Foreseeing from small pieces where a 2-RDM bound needs help: 8 electrons in 7 orbitals of azete

Azete (C₃H₃N, SMILES C1=CN=C1, with its heavy atoms numbered from the left). Bond lengths in Å: N–C4 1.27; C4–H7 1.08. We keep 8 electrons in 7 localized RHF/6-31G* orbitals, and freeze the other 20. Filled in the mean field: 1 = σ(N–C4), 2 = σ(C4–H7), 3 = sp(N), 4 = π(N–C4). Empty: 5 = π*(N–C4), 6 = σ*(C4–H7), 7 = σ*(N–C4).

H = Σ h_pq E_pq + ½ Σ (pq|rs)(E_pq E_rs − δ_qr E_ps), where E_pq = a_p†a_q + b_p†b_q, and a and b annihilate up and down electrons. Our bounds are for this finite model, defined by these rounded integrals, with h_pq = h_qp, (pq|rs) = (qp|rs) = (rs|pq) and all others zero. Repulsion integrals under 15 were replaced by their mean field. All energies are in millihartree.
h11 = −4760, h22 = −3495, h33 = −3781, h44 = −3681, h55 = −3410, h66 = −2562, h77 = −3323, h12 = −89, h13 = −152, h16 = −27, h17 = −218, h23 = −6, h26 = −440, h27 = 154, h36 = 25, h37 = −164, h45 = −218, h67 = 85
(11|11) = 840, (11|22) = 409, (11|33) = 514, (11|44) = 579, (11|55) = 555, (11|66) = 421, (11|77) = 731, (22|22) = 712, (22|33) = 255, (22|44) = 361, (22|55) = 429, (22|66) = 656, (22|77) = 434, (33|33) = 760, (33|44) = 487, (33|55) = 463, (33|66) = 260, (33|77) = 515, (44|44) = 516, (44|55) = 505, (44|66) = 360, (44|77) = 546, (55|55) = 538, (55|66) = 424, (55|77) = 556, (66|66) = 661, (66|77) = 441, (77|77) = 698
(13|13) = 25, (14|14) = 72, (15|15) = 24, (16|16) = 15, (17|17) = 162, (24|24) = 15, (25|25) = 33, (26|26) = 157, (27|27) = 24, (34|34) = 42, (35|35) = 44, (37|37) = 36, (45|45) = 152, (47|47) = 31, (56|56) = 22, (57|57) = 41, (67|67) = 24
(11|16) = −17, (11|17) = 49, (11|26) = 101, (11|27) = −40, (11|37) = 52, (11|45) = 37, (22|16) = 22, (22|17) = −84, (22|26) = 20, (22|27) = 15, (22|37) = 34, (22|45) = −110, (33|13) = 29, (33|17) = 128, (33|26) = 36, (33|27) = −28, (33|36) = −25, (33|37) = −29, (33|45) = 166, (44|17) = 41, (44|26) = 73, (44|27) = −24, (44|37) = 23, (44|45) = 52, (55|26) = 97, (55|37) = 25, (66|16) = 16, (66|17) = −86, (66|37) = 35, (66|45) = −102, (77|17) = 34, (77|26) = 108, (77|27) = −27, (77|37) = 38, (77|45) = 24
(12|17) = −15, (13|17) = 25, (13|45) = 21, (14|25) = −20, (14|34) = 23, (14|35) = 30, (14|57) = 48, (15|34) = 15, (15|47) = 27, (16|67) = −16, (17|26) = −35, (17|37) = −17, (17|45) = 119, (24|25) = −22, (24|56) = −16, (25|46) = −15, (25|56) = 24, (25|57) = −16, (26|45) = −36, (27|67) = 18, (34|35) = 41, (35|57) = 18, (37|45) = −22

We want to raise a lower bound on the energy E of the lowest singlet. In a large molecule, trying every condition would be too slow. Can small pieces of it, as in the method of increments, tell us which to add? The variational 2-RDM (two-electron reduced density matrix) lower bound, or bootstrap, is a semidefinite program. Its unknowns are the one- and two-body moments (expectation values), and it minimizes ⟨H⟩ under conditions that the true state meets. The moments that it finds, the minimizer, need not be those of any state. They can be taken real, and averaged over spin rotations and the changes of orbitals' signs that leave H unchanged. We start with the sum rules ⟨N⟩ = 8, ⟨E_pq N⟩ = 8⟨E_pq⟩ and ⟨S²⟩ = 0, and with ⟨O†O⟩ ≥ 0 for every O that removes two electrons (the P condition), adds two (Q) or moves one (G). At each step we try several further conditions, and keep the cheapest that gains at least nine tenths as much as the best.

For orbital 1, say, α1 = a1†a1, β1 = b1†b1, α1′ = 1 − α1, n1 = E11, m1 = 2 − n1, S1 is its spin, and z1, s1 and d1 project on zero, single and double occupation. A configuration lists the number of electrons in each orbital. The upper bound comes from a trial state, here the lowest singlet eigenvector, at −18572.962. Its main configurations, with their weights rounded down, are 2222000 94.1%, 2220200 3.2%, 1221101 0.84%, 2022020 0.63%, 0222002 0.27%, 2121110 0.15%. Numbers are computed in floating point unless they are called proved. Proved bounds are rounded outwards. Unproved energies and gains can be off by 1 in their last digit, as we round them so that they add up. Working uses the printed numbers, an expectation value given without working uses the unrounded moments, and a 0 may be a small number rounded.

We group each empty orbital with the filled one with which it has the largest exchange integral (pq|pq), which gives {1,7}, {2,6}, {3} and {4,5}. A piece is a few of these groups, with the other orbitals frozen at their mean-field occupations. P, Q and G are exact for two electrons or two holes, so the error starts with pairs of groups. We compare them with the lowest singlet of each such piece that has two to four empty orbitals.
piece | filled orbitals | largest integral that excites both | gap
{1,2,6,7} | σ(N–C4) and σ(C4–H7) | (17|26) = −35 | 0.458
{1,4,5,7} | σ(N–C4) and π(N–C4) | (17|45) = 119 | 1.361
{2,4,5,6} | σ(C4–H7) and π(N–C4) | (26|45) = −36 | 2.496
If these errors simply added, the whole bound's would be 4.315.

Step 1. P, Q and G give −18580.171, which leaves a gap of 7.209. We show a few of the moments, rounded, in units of 10⁻⁴. We mostly pick ones that differ a lot from the trial state's, or that a test below depends on.
moment | meaning | trial state | minimizer
d6 | σ*(C4–H7) doubly occupied | 68 | 91
z2 | σ(C4–H7) empty | 71 | 95
m2n5 | holes in σ(C4–H7) times electrons in π*(N–C4) | 42 | 187
n6n7 | electrons in σ*(C4–H7) times electrons in σ*(N–C4) | 7 | 124
S2·S4 | spin correlation of σ(C4–H7) and π(N–C4) | −11 | −20
S5·S6 | spin correlation of π*(N–C4) and σ*(C4–H7) | −11 | −25
E54² | a pair from π(N–C4) to π*(N–C4) | −3571 | −3773
Against the trial state, the minimizer changes the terms of H that move no electrons by +9.86. Among the others, it saves most on moving a pair from π(N–C4) to π*(N–C4) (−3.08), then a pair from σ(C4–H7) to σ*(C4–H7) (−2.32), then two electrons from σ(N–C4) and π(N–C4) to π*(N–C4) and σ*(N–C4) (−2.19).
With K = n5 + n6 + n7 electrons excited, ⟨K(K − 1)⟩/⟨K⟩ would be 1 for double excitations alone. It is 1.04 in the trial state and 1.51 in the minimizer, whose excitations come in larger bunches.

To find the numbered tests, we scan thousands of simple inequalities at the minimizer, and pick a few that it breaks, favouring short ones with a large estimated gain.

(1) An odd number of electrons in π(N–C4) leaves a net spin. With Y = m4 − 1 and T = 2 S2 + S4, Y + 2Tz is odd, so its square is at least 1, and averaging over rotations gives 3Y² + 4T² ≥ 3.
⟨Y²⟩ = ⟨1 − m4 + 2 z4⟩ = 10000 − 891 + 2(388) = 9885
⟨T²⟩ = ⟨3 s2 + ¾ s4 + 4 S2·S4⟩ = 3(9) + ¾(115) + 4(−20) ≈ 33
⟨3Y² + 4T² − 3⟩ = 3(9885) + 4(33) − 30000 = −213, which is impossible. The trial state gives 71.

(2) W = 2 S5·S6 + S2·S6 vanishes unless σ*(C4–H7) has an unpaired electron. If only orbital 5 has one too, W ≥ −3/2, and if only 2 has, W ≥ −¾. If both have, W is ¾ in the quartet and −¾ ± ½√3 in the doublets. So, rounding down, W ≥ −(13/8) s6.
⟨(13/8) s6 + 2 S5·S6 + S2·S6⟩ = (13/8)(11) + 2(−25) + (−1) ≈ −33, which is impossible. The trial state gives 5.8.

Erdahl's T1 condition is ⟨O†O + OO†⟩ ≥ 0 for any sum O of products of three annihilators. The three-body terms cancel. T2 is like T1, but for products of a creator followed by two annihilators. Braces limit O to some orbitals. Doublet or quartet limits O to that spin. We can ask that a few orbitals have a positive reduced density matrix, with only the electron numbers and spins that the other orbitals can complete. Its higher moments are new unknowns, shared with any other condition on those orbitals.
A condition's cost is its number of Lagrange multipliers: one for an equation or inequality, and r(r + 1)/2 for each spin block with r rows, which makes 3724 for P, Q and G. Its gain is the rise in the bound when we add it and solve again. Its gain in its piece is defined in the same way, for the piece made of its own orbitals, with the conditions kept so far that lie there.
condition | cost | gain in its piece | gain
T1 on {1,2,6,7} | 220 | 0.448 | 1.030
quartet T2 on {1,4,5,7} | 300 | 1.046 | 0.852
quartet T2 on {2,4,5,6} | 300 | 2.475 | 2.278
density matrix of {1,2,6,7} | 902 | 0.458 | 2.468
density matrix of {1,4,5,7} | 902 | 1.361 | 1.286
density matrix of {2,4,5,6} | 902 | 2.496 | 2.656
We keep the density matrix of {2,4,5,6}, and the gap falls to 4.553.

Step 2.
moment | meaning | trial state | minimizer
d7 | σ*(N–C4) doubly occupied | 38 | 55
m2n7 | holes in σ(C4–H7) times electrons in σ*(N–C4) | 11 | 127
n6n7 | electrons in σ*(C4–H7) times electrons in σ*(N–C4) | 7 | 134
S1·S5 | spin correlation of σ(N–C4) and π*(N–C4) | 21 | 34
E54² | a pair from π(N–C4) to π*(N–C4) | −3571 | −3730
⟨K(K − 1)⟩/⟨K⟩ is 1.41, against 1.04 in the trial state.

The negative eigenvalues of the whole T1 matrix, over spin orbitals, add up to −816 in those units, with most weight on products of the orbitals 157 (10%), 247 (8%), 156 (8%) and 246 (7%). Those of T2 add up to −4508, led by 7†56 (3%), 7†57 (3%), 2†15 (3%) and 7†47 (3%).

(3) The spin of σ*(N–C4) can't pair fully with σ(N–C4) and π*(N–C4) at once. They have spin j ≤ 1, and its product with a spin ½ is at least −(j + 1)/2. So S7·(S1 + S5) ≥ −s7.
⟨s7 + S1·S7 + S5·S7⟩ = 78 + (−52) + (−50) = −24, which is impossible. The trial state gives 9.1.

(4) The spin of π*(N–C4) can couple to σ(N–C4) only while that holds one electron, and S1·S5 is −¾ in a singlet and ¼ in a triplet. So S1·S5 ≤ ¼ s1.
⟨¼ s1 − S1·S5⟩ = ¼(92) − 34 = −11, which is impossible. The trial state gives 2.8.

T2′ extends T2 by letting each of its two squares add its own single annihilators, on any of the same orbitals, to O.
condition | cost | gain in its piece | gain
T1 on {1,2,6,7} | 220 | 0.448 | 0.412
T1 on {2,4,5,6} | 220 | 0.000 | 0.000
quartet T2 on {2,4,5,6} | 300 | 0.000 | 0.000
density matrix of {1,2,6,7} | 902 | 0.458 | 1.471
density matrix of {1,4,5,7} | 902 | 1.361 | 1.067
T1 on {1,2,4,5,6,7} | 2695 | 2.376 | 1.499
T2′ on {1,4,5,7} | 2928 | 1.358 | 0.851
The last addition has cut the gain of quartet T2 on {2,4,5,6} from 2.278 to 0.000. We keep the density matrix of {1,2,6,7}, and the gap falls to 3.082.

Step 3.
moment | meaning | trial state | minimizer
n5 | electrons in π*(N–C4) | 834 | 896
m1m4 | holes in σ(N–C4) times holes in π(N–C4) | 99 | 120
m1n7 | holes in σ(N–C4) times electrons in σ*(N–C4) | 220 | 262
m4n5 | holes in π(N–C4) times electrons in π*(N–C4) | 1470 | 1612
E54² | a pair from π(N–C4) to π*(N–C4) | −3571 | −3711
⟨K(K − 1)⟩/⟨K⟩ is 1.22, against 1.04 in the trial state.

(5) This tests the amplitude for moving two electrons from π(N–C4) and π*(N–C4) to σ(N–C4) and σ*(N–C4) with the T2 operators u = a4†a1a7, v = b4†a1b7 and w = b7†b5a7, writing (u,v) for ⟨u†v + vu†⟩.
(u,u) = ⟨α1α4′α7 + α1′α4α7′⟩ = ⟨½ m1 − ¼ m1m4 − ¼ m1n7 + ¼ m4n7 − ⅓ S1·S4 + ⅓ S1·S7 − ⅓ S4·S7⟩ = ½(172) − ¼(120) − ¼(262) + ¼(128) − ⅓(−35) + ⅓(−51) − ⅓(26) = 8.5
(v,v) = ⟨α1β4′β7 + α1′β4β7′⟩ = ⟨½ m1 − ¼ m1m4 − ¼ m1n7 + ¼ m4n7 + ⅓ S1·S4 − ⅓ S1·S7 − ⅓ S4·S7⟩ = ½(172) − ¼(120) − ¼(262) + ¼(128) + ⅓(−35) − ⅓(−51) − ⅓(26) ≈ 19.2
(w,w) = ⟨β5α7β7′ + β5′α7′β7⟩ = ⟨½ n7 − d7 − ⅔ S5·S7⟩ = ½(193) − 52 − ⅔(−38) ≈ 70
(u,v) = ⟨a4†b7†b4a7⟩ = ⟨−⅔ S4·S7⟩ = −⅔(26) ≈ −17.3
(u,w) = ⟨a1†b7†b5a4⟩ = ⟨⅓ E14E75 + ⅙ E74E15⟩ = ⅓(−39) + ⅙(−9) = −14.5
(v,w) = 0
For O = 5u + 3v + w, (O,O) = 25(8.5) + 9(19.2) + 70 + 30(−17.3) + 10(−14.5) + 6(0) ≈ −209, which is impossible. The trial state gives 170.

From here on, if no candidate gains much, we also try T2′ on one or two pieces of three groups, which we pick by an estimate on the whole molecule.
condition | cost | gain in its piece | gain
quartet T2 on {1,2,6,7} | 300 | 0.000 | 0.000
T1 on {1,3,4,5,7} | 875 | 1.245 | 0.696
quartet T2 on {2,3,4,5,6} | 1275 | 0.002 | 0.001
T1 on {1,2,4,5,6,7} | 2695 | 1.248 | 0.356
T2′ on {1,4,5,7} | 2928 | 1.358 | 0.615
T2′ on {2,4,5,6} | 2928 | 0.000 | 0.000
We keep T1 on {1,3,4,5,7}, and the gap falls to 2.386.

Step 4. The unit is now 10⁻⁵.
moment | meaning | trial state | minimizer
d7 | σ*(N–C4) doubly occupied | 383 | 481
m2m3 | holes in σ(C4–H7) times holes in sp(N) | 8 | 279
m2n7 | holes in σ(C4–H7) times electrons in σ*(N–C4) | 109 | 453
S4·S7 | spin correlation of π(N–C4) and σ*(N–C4) | 225 | 254
E54² | a pair from π(N–C4) to π*(N–C4) | −35708 | −36962
Against the trial state, the minimizer changes the terms of H that move no electrons by +4.64. Among the others, it saves most on moving a pair from π(N–C4) to π*(N–C4) (−1.91), then a pair from σ(N–C4) to σ*(N–C4) (−1.51), then an electron from σ(C4–H7) to σ*(N–C4) (−0.64).

The negative eigenvalues of T1 add up to −1943, led by 246 (17%), 157 (10%), 357 (7%) and 457 (6%). Those of T2 add up to −14324, led by 5†45 (4%), 4†17 (4%), 4†45 (3%) and 5†47 (3%).

(6) The spin of π(N–C4) can couple to σ*(N–C4) only while that holds one electron. So S4·S7 ≤ ¼ s7.
⟨¼ s7 − S4·S7⟩ = ¼(949) − 254 = −16.75, which is impossible. The trial state gives 25.6.

condition | cost | gain in its piece | gain
T1 on {2,4,5,6} | 220 | 0.000 | 0.000
quartet T2 on {1,2,6,7} | 300 | 0.000 | 0.000
T1 on {1,2,3,6,7} | 875 | 0.001 | 0.019
density matrix of {1,4,5,7} | 902 | 1.361 | 0.327
T1 on {1,2,4,5,6,7} | 2695 | 1.248 | 0.243
T2′ on {1,4,5,7} | 2928 | 1.358 | 0.139
T2′ on {1,3,4,5,7} | 10455 | 0.607 | 0.824
We keep T2′ on {1,3,4,5,7}, and the gap falls to 1.562.

Step 5. The unit is now 10⁻⁴.
moment | meaning | trial state | minimizer
n5 | electrons in π*(N–C4) | 834 | 860
m2n5 | holes in σ(C4–H7) times electrons in π*(N–C4) | 42 | 67
m4n6 | holes in π(N–C4) times electrons in σ*(C4–H7) | 29 | 47
E54² | a pair from π(N–C4) to π*(N–C4) | −3571 | −3628
E72m4 | an electron from σ(C4–H7) to σ*(N–C4), times holes in π(N–C4) | −42 | −128

(7) This tests the amplitude for moving two electrons from σ(N–C4) and π*(N–C4) to π(N–C4) and σ*(N–C4) with the T1 operators u = a2a4a6, v = a1a5a6 and w = a4a6a7.
(u,u) = ⟨α2α4α6 + α2′α4′α6′⟩ = ⟨½ n6 + ¼ m2m4 − ¼ m2n6 − ¼ m4n6 + ⅓ S2·S4 + ⅓ S2·S6 + ⅓ S4·S6⟩ = 1
(v,v) = ⟨α1α5α6 + α1′α5′α6′⟩ = ⟨½ m1 − ¼ m1n5 − ¼ m1n6 + ¼ n5n6 + ⅓ S1·S5 + ⅓ S1·S6 + ⅓ S5·S6⟩ = 66
(w,w) = ⟨α4α6α7 + α4′α6′α7′⟩ = ⟨½ m4 − ¼ m4n6 − ¼ m4n7 + ¼ n6n7 + ⅓ S4·S6 + ⅓ S4·S7 + ⅓ S6·S7⟩ = 384
(u,v) = ⟨a1†a5†a4a2⟩ = ⟨⅙ E12E54 − ⅙ E52E14⟩ = 4
(u,w) = ⟨−a7†a2α4′ + a7†a2α6⟩ = ⟨−⅙ E72m4 + ⅙ E72n6 − ⅙ E74E42 − ⅙ E62E76⟩ = 33
(v,w) = ⟨−a4†a7†a5a1⟩ = ⟨−⅙ E41E75 + ⅙ E71E45⟩ = 134
For O = 11u + 3v − 2w, (O,O) = 121(1) + 9(66) + 4(384) + 66(4) − 44(33) − 12(134) = −545, which is impossible. The trial state gives 327.

condition | cost | gain in its piece | gain
T1 on {2,3,4,5,6} | 875 | 0.001 | 0.000
density matrix of {1,4,5,7} | 902 | 1.361 | 0.044
quartet T2 on {1,2,3,6,7} | 1275 | 0.002 | 0.002
quartet T2 on {1,3,4,5,7} | 1275 | 0.000 | 0.000
T1 on {1,2,4,5,6,7} | 2695 | 1.248 | 0.166
T2′ on {1,2,6,7} | 2928 | 0.000 | 0.000
T2′ on {2,4,5,6} | 2928 | 0.000 | 0.000
T2′ on {1,2,3,6,7} | 10455 | 0.010 | 0.041
T2′ on {1,2,4,5,6,7} | 30201 | 1.924 | 0.678
We keep T2′ on {1,2,4,5,6,7}, and the gap falls to 0.884.

At three of the five steps, a condition with the largest gain in its piece also gained most in the whole. These five additions cost 43335. Leaving out each addition in turn would lose 0.000, 0.017, 0.000, 0.401 and 0.678. So the density matrix of {2,4,5,6}, for one, could now be dropped. For comparison, P, Q and G would leave 1.781 with all of T1 at a cost of 6958, or 0.147 with all of T2′ at a cost of 74781.

For the conditions that we kept, the Lagrange multipliers write H as a constant plus terms with nonnegative expectation values (a sum-of-squares certificate, too long to print). Rounding them and the trial state, checking in exact arithmetic and rounding the result outwards proves −18573.847 ≤ E ≤ −18572.962.
Evaluating the certificate in the trial state shows where the remaining gap is, rounded so as to add up: 0.039 in P, 0.036 in Q, 0.219 in G, 0.001 in the density matrix of {2,4,5,6}, 0.023 in the density matrix of {1,2,6,7}, 0.280 in T2′ on {1,3,4,5,7} and 0.286 in T2′ on {1,2,4,5,6,7}. The other condition has under 0.001.